Effective mass along ∇x from the ground state's density, in a body-centred cubic lattice with space group Ia3̄

In the infinite continuum, H = −∇² + (∇²√ρ)/√ρ has ground state √ρ, where

ρ = 1 + 0.3 C₁ + 0.3 C₂
C₁ = cos 2x + cos 2y + cos 2z
C₂ = sin 2x cos y sin z + cyclic

For small k along ∇x the lowest band is φ|k|². Bound φ = m/m*, which is also a mean-field condensate's superfluid fraction at this density. “+ cyclic” adds the two images, under x → y → z → x, of all the terms before it in its sum.

Bounds are rounded outwards (lower ones down, upper ones up). Percentages come from the printed numbers.

For periodic u, the state √ρ exp(iκ(x + u)) has energy κ²J, where J = ⟨ρ|∇(x + u)|²⟩ is a mean over the cell. The best u is exact to order κ², so φ = min J. Subdividing the cell proves 0.09 ≤ ρ ≤ 1.91, so φ ≥ 0.09. By Cauchy–Schwarz, any conserved current also gives a lower bound. A uniform one gives φ ≥ 1/⟨1/ρ⟩ ≥ 0.76, and straight streamlines (Leggett) the mean of each line's harmonic mean, φ ≥ 0.90. At fixed x, ρ averages to 1 + 0.3 cos 2x, so the best u(x) gives the harmonic mean of that, φ ≤ 0.954.

Any u has a residual r = ∇·ρ∇(x + u), and correcting it would lower J by exactly ⟨r (−∇·ρ∇)⁻¹ r⟩. Replacing ρ there by its extremes puts the minimum between J − R/0.09 and J − R/1.91, where R = ⟨r (−∇²)⁻¹ r⟩. These 30 waves are needed, with −∇²f = tf:

wave | t | mean square
f₁ = sin 2x | 4 | 1/2
f₂ = cos 2x cos y sin z | 6 | 1/8
f₃ = cos x sin 2y cos z | 6 | 1/8
f₄ = sin x sin y sin 2z | 6 | 1/8
f₅ = cos y sin z | 2 | 1/4
f₆ = sin 2x cos 2y | 8 | 1/4
f₇ = sin 2x cos 2z | 8 | 1/4
f₈ = cos 3y sin z | 10 | 1/4
f₉ = cos y sin 3z | 10 | 1/4
f₁₀ = cos 3x sin 2y cos z | 14 | 1/8
f₁₁ = sin 3x sin y sin 2z | 14 | 1/8
f₁₂ = cos 2x cos 3y sin z | 14 | 1/8
f₁₃ = cos 2x cos y sin 3z | 14 | 1/8
f₁₄ = sin x sin 3y sin 2z | 14 | 1/8
f₁₅ = cos x sin 2y cos 3z | 14 | 1/8
f₁₆ = sin 4x | 16 | 1/2
f₁₇ = cos 4x cos y sin z | 18 | 1/8
f₁₈ = cos x sin 4y cos z | 18 | 1/8
f₁₉ = sin x sin y sin 4z | 18 | 1/8
f₂₀ = cos 3y sin 3z | 18 | 1/4
f₂₁ = sin 4x cos 2y | 20 | 1/4
f₂₂ = sin 4x cos 2z | 20 | 1/4
f₂₃ = sin 2x cos 4y | 20 | 1/4
f₂₄ = sin 2x cos 4z | 20 | 1/4
f₂₅ = sin 3x sin 3y sin 2z | 22 | 1/8
f₂₆ = cos 3x sin 2y cos 3z | 22 | 1/8
f₂₇ = cos 2x cos 3y sin 3z | 22 | 1/8
f₂₈ = sin 4x cos 2y cos 2z | 24 | 1/8
f₂₉ = sin 2x cos 4y cos 2z | 24 | 1/8
f₃₀ = sin 2x cos 2y cos 4z | 24 | 1/8

∇x·∇C₁ = −2 f₁ and ∇x·∇C₂ = 2 f₂ + f₃ − f₄. So u = 0 has r = −0.6 f₁ + 0.6 f₂ + 0.3 f₃ − 0.3 f₄ and R = 0.6²×(1/2)/4 + 0.6²×(1/8)/6 + 0.3²×(1/8)/6 + 0.3²×(1/8)/6 ≈ 0.05625, giving 0.375 ≤ φ ≤ 0.971, which gains nothing from below. Next vary u in f₁, f₂, f₃ and f₄.

−∇·(C₁∇f₁) = 4 f₆ + 4 f₇ + 4 f₁₆
−∇·(C₂∇f₁) = f₃ + f₄ − 3 f₁₀ + 3 f₁₁ − 4 f₁₇
−∇·(C₁∇f₂) = f₅ + 4 f₁₂ + 4 f₁₃ + 5 f₁₇
−∇·(C₂∇f₂) = (3/8) f₃ − (3/8) f₄ + (7/8) f₁₀ + (7/8) f₁₁ − (7/8) f₁₄ − (7/8) f₁₅ + f₁₆ + (5/4) f₂₁ − (5/4) f₂₂ + (11/8) f₂₅ − (11/8) f₂₆ − (3/2) f₂₈
−∇·(C₁∇f₃) = 4 f₃ + 4 f₁₀ + 4 f₁₅ + 5 f₁₈
−∇·(C₂∇f₃) = (1/4) f₁ + (3/8) f₂ + (3/8) f₄ + (1/8) f₅ + (1/2) f₇ − (5/8) f₈ + (5/8) f₉ + (7/8) f₁₁ − (7/8) f₁₂ + (7/8) f₁₃ + (7/8) f₁₄ − (9/8) f₂₀ − (5/4) f₂₃ + (11/8) f₂₅ − (11/8) f₂₇ − (3/2) f₂₉
−∇·(C₁∇f₄) = −4 f₄ + 4 f₁₁ + 4 f₁₄ + 5 f₁₉
−∇·(C₂∇f₄) = (1/4) f₁ − (3/8) f₂ + (3/8) f₃ + (1/8) f₅ − (1/2) f₆ − (5/8) f₈ + (5/8) f₉ − (7/8) f₁₀ + (7/8) f₁₂ − (7/8) f₁₃ − (7/8) f₁₅ − (9/8) f₂₀ − (5/4) f₂₄ + (11/8) f₂₆ + (11/8) f₂₇ + (3/2) f₃₀

With coefficients c₁, c₂, c₃ and c₄, J = 1 + 0.6 c₁ − 0.15 c₂ − 0.075 c₃ + 0.075 c₄ + 2 c₁² + 0.075 c₁c₃ + 0.075 c₁c₄ + 0.75 c₂² + 0.028125 c₂c₃ − 0.028125 c₂c₄ + 0.9 c₃² + 0.028125 c₃c₄ + 0.6 c₄². Near its minimum, u = −0.15 f₁ + 0.1 f₂ + 0.05 f₃ − 0.05 f₄ has J ≈ 0.94396 and
r = −0.01125 f₂ − 0.020625 f₃ − 0.009375 f₄ − 0.03 f₅ + 0.1725 f₆ + 0.1725 f₇ − 0.234375 f₁₀ + 0.155625 f₁₁ − 0.09375 f₁₂ − 0.14625 f₁₃ + 0.073125 f₁₄ − 0.046875 f₁₅ + 0.15 f₁₆ − 0.33 f₁₇ − 0.075 f₁₈ + 0.075 f₁₉ − 0.0375 f₂₁ + 0.0375 f₂₂ + 0.01875 f₂₃ − 0.01875 f₂₄ − 0.061875 f₂₅ + 0.061875 f₂₆ + 0.04125 f₂₇ + 0.045 f₂₈ + 0.0225 f₂₉ + 0.0225 f₃₀.
Then R ≈ 0.00468 (its largest parts being 20% from f₆, 20% from f₇ and 16% from f₁₇), so 0.891 ≤ φ ≤ 0.942. The best u has the symmetry of ∇x·∇ρ, and all such waves up to a cutoff give:

symmetrized waves in u | J ≤ | φ ≥ | φ ≤ | width/(1 − φ) | time
5 with t ≤ 6 | 0.944 | 0.893 | 0.942 | 79% | 0.8 ms
16 with t ≤ 14 | 0.941 | 0.917 | 0.940 | 37% | 0.8 ms
39 with t ≤ 26 | 0.9382 | 0.9348 | 0.9381 | 5.3% | 1 ms
94 with t ≤ 50 | 0.93780 | 0.93718 | 0.93778 | 0.96% | 2 ms
214 with t ≤ 86 | 0.93772 | 0.93759 | 0.93772 | 0.21% | 5 ms
474 with t ≤ 148 | 0.937699 | 0.937683 | 0.937698 | 0.024% | 15 ms

So 1.066441 ≤ m*/m ≤ 1.066459. Second order in ρ − 1 gives 1 − 0.05625, which is provably too high, by about 9.7% of 1 − φ.

Changing the modulation gives:

ρ | second order | certified φ
1 + 0.15 C₁ + 0.15 C₂ | 0.9859 | [0.9856, 0.9857]
1 + 0.3 C₂ | 0.9888 | [0.9887, 0.9888]
1 + 0.3 C₁ | 0.9550 | [0.9510, 0.9511]